Ground state of 27 particles with the inverse-cube repulsion 1/r³ in a 3D harmonic trap

27 identical classical particles move in 3 dimensions, each with the energy U = ρ²/2 at distance ρ from the centre. Each of the 351 pairs adds v = 1/r³, with r the straight-line distance. Enclose the lowest energy E₀ over all configurations.

Bounds are rounded outwards (lower ones down, upper ones up). Gaps come from the printed bounds.

The tangent in r² at r = 2.41 gives v ≥ 0.1786 − 0.018451r² (rounded outwards). As Σ_pairs r² ≤ 27 Σρ², each particle is left with U − 0.498177ρ² ≥ 0, and E₀ ≥ 62.6.

The best of 600 numerical descents (point group C3), with its particles grouped by ρ, and with distances and energies from the unrounded positions:
particles | ρ | nearest r | ΣU | Σv within
4 | 0.84 to 0.88 | 1.4 to 1.41 | 1.511 | 2.099
23 | 1.9 to 2.24 | 1.4 to 1.58 | 50.534 | 20.879
Pairs between rows add 11.719. The total, verified and rounded up, gives E₀ ≤ 86.75.

Let K(x, x′) = Σ_m K_m(ρ, ρ′) P_m(cos γ), with Legendre polynomials of the angle γ at the centre. If each K_m is a positive semidefinite form in a few functions of ρ, then Σ_ij K, with i = j included, is a sum of squares. Subtracting it and sharing the one-body terms among the pairs gives E₀ ≥ 351 min [v − 2K(x, x′) + W(x) + W(x′)] with W = [U − K(x, x)]/26. With functions adapted to the trial configuration above, a semidefinite program picks K at sampled positions, and the minimum is then bounded rigorously on small cells, and far out by the growth of U. Its dual, the relaxed optimum, is a pair distribution that no configuration need have. The table gives its (uncertified) particle count and mean ρ in zones cut midway between the rows above. Gaps are relative to 27a|v′(a)| = 25.5, with a = 1.47 the median nearest distance.
functions for m = 0, 1, … | relaxed optimum | lower bound | gap | seconds
3 1 1 1 | 13.07 at 1.27, 13.93 at 1.95 | 69.6 | 67% | 4.7
4 2 2 1 1 1 | 1.43 at 0.52, 25.57 at 1.89 | 80.49 | 25% | 6.0
5 3 3 2 2 1 1 1 | 4.82 at 1.02, 22.18 at 2.07 | 85.39 | 5.3% | 7.1
6 4 4 3 3 2 2 1 1 1 | 4.39 at 0.92, 22.61 at 2.1 | 86.28 | 1.8% | 7.9
7 5 4 4 4 3 3 2 2 1 1 1 1 | 4.1 at 0.88, 22.9 at 2.09 | 86.43 | 1.3% | 8.3

A harmonic costs nothing on a thin shell where its own sum vanishes. On the trial's largest row, the unrounded angles give Σ_ij P_m(cos γ) = 0.0008, 0.03, 0.27, 0.61, 0.29, 1.17, 5.35, 59.5, 92.2, 10.09, 5.7, 0.92 for m = 1 to 12. Of the best kernel's gap of 0.32 (with shares from unrounded values), 29% is the trial's Σ_ij K, led by m = 7 (9%), m = 4 (6%) and m = 6 (5%). Passing from sampled positions to whole cells loses 11%, and the rest is pairs above the minimum.

The number n of particles with ρ < 1.375 is 4 in the trial and 4.1 in the best kernel's relaxed optimum. Once n is fixed, pairs with two, one or no particles there can have separate minima. For n = 4 a new kernel gives 6 × 0.245214 + 92 × 0.245975 + 253 × 0.246446 ≥ 86.45. One more kernel is made for n = 0 to 3 together and one for n = 5 to 27 together (29 s in all), and each n takes the best bound from any kernel, the earlier ones included:
n | E, at least
0 | 86.70
1 | 86.68
2 | 86.62
3 | 86.52
4 | 86.45
5 | 86.48
6 | 86.56
7 | 86.64
8 | 86.73
9 to 27 | 86.82
Bounds above 86.75 rule out all but n = 0 to 8 for a ground state. In all, 86.45 ≤ E₀ ≤ 86.75, a gap of 1.2% against the tangent's 95%.